A one-dimensional complex A₂BC with contact forces

The real line holds two bosons A of mass 3 and charge −1, one particle B of mass 5 and charge −1 and one particle C of mass 5 and charge 4. H = Σpᵢ²/2mᵢ + Σgᵢⱼδ(xᵢ − xⱼ) over six pairs (ħ = 1), with the charges' products g(AA) = 1, g(AB) = 1, g(AC) = −4 and g(BC) = −4. Is A₂BC stable, and where is the bottom E of its spectrum?

Decimal bounds, including those on the margin of stability, are rounded outwards (lower ones down, upper ones up). Percentages come from the printed bounds.

A pair of reduced mass μ has the cusp exp(−κ|x|), with κ = −μg: κ(AA) = −1 × 3/2 = −3/2, κ(AB) = −1 × 15/8 = −15/8, κ(AC) = 4 × 15/8 = 15/2 and κ(BC) = 4 × 5/2 = 10. So AC is bound at −½ × 15/2 × 4 = −15 and BC is bound at −½ × 10 × 4 = −20.

Hall–Post: the internal kinetic energy is the sum of the pairs' relative ones with weights (mᵢ + mⱼ)/16, and each weight divides that pair's energy. Dropping the AA and AB repulsion leaves E ≥ −2 × 15/(1/2) − 20/(5/8) = −92.

Barta: E is at least the least Hψ/ψ of any positive ψ. The product ψ of the six cusps cancels every δ, and decays in each gap at the rate a = Σκ of the pairs spanning it. With vᵢ = −∂ᵢ ln ψ/mᵢ, the six orderings up to reflection have
ordering | a | v | Hψ/ψ = −Σ½mv² | probability
AABC | 33/8, 45/4, 25 | −11/8, −19/8, −11/4, 5 | −363/128 − 1083/128 − 605/32 − 125/2 = −5933/64 | 0.0698
AACB | 33/8, 45/4, 25/4 | −11/8, −19/8, 1, 5/4 | −363/128 − 1083/128 − 5/2 − 125/32 = −1133/64 | 0.2790
ABAC | 33/8, 113/8, 25 | −11/8, −2, −29/8, 5 | −363/128 − 10 − 2523/128 − 125/2 = −6083/64 | 0.0556
ABCA | 33/8, 113/8, 33/8 | −11/8, −2, 2, 11/8 | −363/128 − 10 − 10 − 363/128 = −1643/64 | 0.3367
ACAB | 33/8, 113/8, 25/4 | −11/8, −2, 21/8, 5/4 | −363/128 − 10 − 1323/128 − 125/32 = −1733/64 | 0.2222
BAAC | 25/4, 113/8, 25 | −5/4, −21/8, −29/8, 5 | −125/32 − 1323/128 − 2523/128 − 125/2 = −6173/64 | 0.0367
The least value, in BAAC, proves E ≥ −6173/64 ≥ −96.4532. The probabilities go as 1/Πa, and averaging with their unrounded values gives E ≤ −34.8869.

The v need not be a gradient. Squaring ∂ᵢ + mᵢvᵢ proves E ≥ −max Σ½mv² whenever the separation speeds of two neighbours, before and after their exchange, add up to at least −2g: −2 for AA, −2 for AB, 8 for AC and 8 for BC. The optimum rounds to this, with v reversed and negated in mirror images.
ordering | v | Σ½mv²
AABC | −0.69, −1.69, −1.97, 3.4 | 43.60055
AACB | −2.17, −3.17, 0.28, 2.91 | 43.50295
ABAC | −0.55, −1.19, −2.91, 3.28 | 43.59215
ABCA | −1.92, −2.44, 1.56, 3.37 | 43.53295
ACAB | −3.4, −1.45, 3.1, 1.62 | 43.57225
BAAC | −0.46, −1.82, −2.82, 3.23 | 43.50845
In ABCA, for instance, AB has −0.52 − 1.48 = −2 with BACA, BC has 4 + 4 = 8 with ACBA and CA has 1.81 + 6.19 = 8 with ABAC. Hence E ≥ −43.60055.

For an upper bound, let the rate in a gap depend freely on the two groups that it separates: a = 6.5 for A–ABC, 9.6 for B–A₂C, 21.2 for C–A₂B, 13.3 for A₂–BC and 15.7 for AB–AC.
ordering | probability, rounded to sum to 1 | v | Σ½mv² | contacts Σga
AABC | 0.1080 | −13/6, −34/15, −1.58, 4.24 | 65.93 | 6.5 + 13.3 − 84.8 = −65
AACB | 0.2384 | −13/6, −34/15, 0.74, 1.92 | 25.33 | 6.5 − 53.2 − 38.4 = −85.1
ABAC | 0.0914 | −13/6, −1.84, −11/6, 4.24 | 65.49 | 6.5 + 15.7 − 84.8 = −62.6
ABCA | 0.2983 | −13/6, −1.84, 1.84, 13/6 | 31.01 | 6.5 − 62.8 − 26 = −82.3
ACAB | 0.2020 | −13/6, −1.84, 61/30, 1.92 | 30.92 | −26 − 62.8 + 9.6 = −79.2
BAAC | 0.0619 | −1.92, −61/30, −11/6, 4.24 | 65.40 | 9.6 + 15.7 − 84.8 = −59.5
The unrounded entries give E ≤ −38.5671, and sums of 3, 8 and 24 such functions, with identical particles told apart and then symmetrized, give −38.9971, −39.8396 and −40.0512 (0.95 s).

Against E ≤ −40.0512, relative gaps are 130% for Hall–Post, 141% for Barta and 8.7% for the unrounded v, whose bound is −43.5508 (10 ms). Dropping the AA repulsion lowers that to −46.445. Dropping the AB repulsion lowers that to −50.612. Uncertified, the optimum's multipliers (and the trial state) give probability 0.238 (0.283) to ABCA, 0.183 (0.221) to AACB and 0.168 (0.188) to ACAB, the trial state's three likeliest orderings, while ⟨δ⟩ is 2.34 (3.02) for AA, 2.73 (3.66) for AB, 7.06 (6.60) for AC and 9.61 (9.37) for BC.

The same bound on the fragments gives thresholds of at least −32.9780 for A + ABC, at least −27.8150 for B + A₂C, −20 for A₂ + BC, −15 for AB + AC and 0 for C + A₂B. So A₂BC is stable, by at least 7.0732, or about 18% of |E|.